Casimir bounds for Cu₉Mn as a three-armed dendrimer

Site 1 is Mn²⁺ (s = 5/2); sites 2…10 are Cu²⁺ (s = 1/2). H = Σ J Sᵢ·Sⱼ over 9 bonds (model values, cm⁻¹):
J = 60 on 2–5, 2–6, 3–7, 3–8, 4–9, 4–10
J = 30 on 1–2, 1–3, 1–4
Bound E₀, the lowest of its 3072 energies, by splitting H into solvable pieces.

Bounds, including those in the coupled state's steps, are rounded outwards (lower ones down, upper ones up). Gaps, the slack and its shares come from the printed numbers.

If H is a sum of pieces, E₀ is at least the sum of their lowest eigenvalues. S(A) sums the spins on the sites A, so S(A)² = Σ s(s+1) + 2Σ Sᵢ·Sⱼ. Two such spins of sizes a and b, coupled to c (written a ⊗ b → c), have S(A)·S(B) = [c(c+1) − a(a+1) − b(b+1)]/2. Images are under the 48 symmetries generated by (9 10), (7 8), (3 4)(7 9)(8 10), (5 6) and (2 3)(5 7)(6 8).

Minimizing each bond, E₀ ≥ −3×30×(1/2)×(5/2 + 1) − 6×60×(1/2)×(1/2 + 1) = −427.5. That would need S₂·S(1,5,6) = −1.75 − 2×0.75 = −3.25, below its minimum −2.25.

A star is a site with some of its neighbours. A linear program shares the couplings among stars:
  30 S₂·S(1,5,6) ≥ −30×(1/2)×(7/2 + 1) = −67.5; likewise S₃·S(1,7,8) and S₄·S(1,9,10)
  30 S₂·S(5,6) ≥ −30×(1/2)×(1 + 1) = −30; likewise S₃·S(7,8) and S₄·S(9,10)
Pairs in several pieces get their full J: 2×30 = 60 on 2–5 (and pairs equivalent by symmetry). So E₀ ≥ −3×67.5 − 3×30 = −292.5.

Any state's mean energy bounds E₀ from above. A collinear state with 2, 3, 4 down satisfies every bond and gives −3×37.5 − 6×15 = −202.5. In a coupled state Sᵢ acts as gᵢS(A) (projection theorem), with g = 1 at first. Joining A to B adds the energy K times the product S(A)·S(B), where K = Σ J gᵢgⱼ over the bonds between them:
  Align S(1,9,10) to 7/2: g = 1/7 for s = 1/2 and 5/7 for s = 5/2.
  Align S(5,6) to 1: g = 1/2.
  Align S(7,8) to 1: g = 1/2.
  S(1,9,10) with S₄, 7/2 ⊗ 1/2 → 3: product (12 − 15.75 − 0.75)/2 = −2.25, K = 30×(5/7) + 2×60×(1/7) = 270/7, energy −1215/14; g scales by (15.75 − 2.25)/12 = 9/8 and −1/8.
  S(1,4,9,10) with S(5,6), 3 ⊗ 1 → 4: product (20 − 12 − 2)/2 = 3, K = 0, energy 0; g scales by (12 + 3)/20 = 3/4 and 1/4.
  S(1,4,5,6,9,10) with S₂, 4 ⊗ 1/2 → 7/2: product (15.75 − 20 − 0.75)/2 = −2.5, K = 30×(135/224) + 2×60×(1/8) = 3705/112, energy < −82.70; g scales by (20 − 2.5)/15.75 = 10/9 and −1/9.
  S(1,2,4,5,6,9,10) with S(7,8), 7/2 ⊗ 1 → 9/2: product (24.75 − 15.75 − 2)/2 = 3.5, K = 0, energy 0; g scales by (15.75 + 3.5)/24.75 = 7/9 and 2/9.
  S(1,2,4…10) with S₃, 9/2 ⊗ 1/2 → 4: product (20 − 24.75 − 0.75)/2 = −2.75, K = 30×(25/48) + 2×60×(1/9) = 695/24, energy −7645/96.
So E₀ ≤ −1215/14 − 82.70 − 7645/96 < −249.12, with S = 4.

method | certified E₀ | relative gap to −267.27
9 bonds | ≥ −427.50 | 60%
+ 16 stars | ≥ −292.50 | 9.4%
+ mixtures of S(A)², S(B)², S(A)·S(B) (0.2 s) | ≥ −292.50 | 9.4%
SDP, ⟨O†O⟩ ≥ 0 for O linear in the spins (7 moments, <0.1 s) | ≥ −500.56 | 87%
SDP, O quadratic (54 moments, 0.1 s) | ≥ −267.60 | 0.12%
collinear | ≤ −202.50 | 24%
coupled | ≤ −249.12 | 6.8%
diagonalization (blocks ≤ 126, <0.1 s) | −267.28 to −267.27 | 0

Uncertified ⟨Sᵢ·Sⱼ⟩, averaged over images, in the ground state (coupled state in brackets): −1.34 (−1.52) on 1–2, −0.41 (−0.31) on 2–5. The last split's slack, −267.27 + 292.5 = 25.23, divides among its pieces by how far their means in that state (from unrounded correlations) exceed their minima:
piece | mean | minimum | share with images
30 S₂·S(5,6) | −24.5 | −30 | 65%
30 S₂·S(1,5,6) | −64.58 | −67.5 | 35%

Diagonalization finds S = 4 for the ground state. It puts other total spins, led by 3, above −248.22, so at least 19.05 cm⁻¹ higher.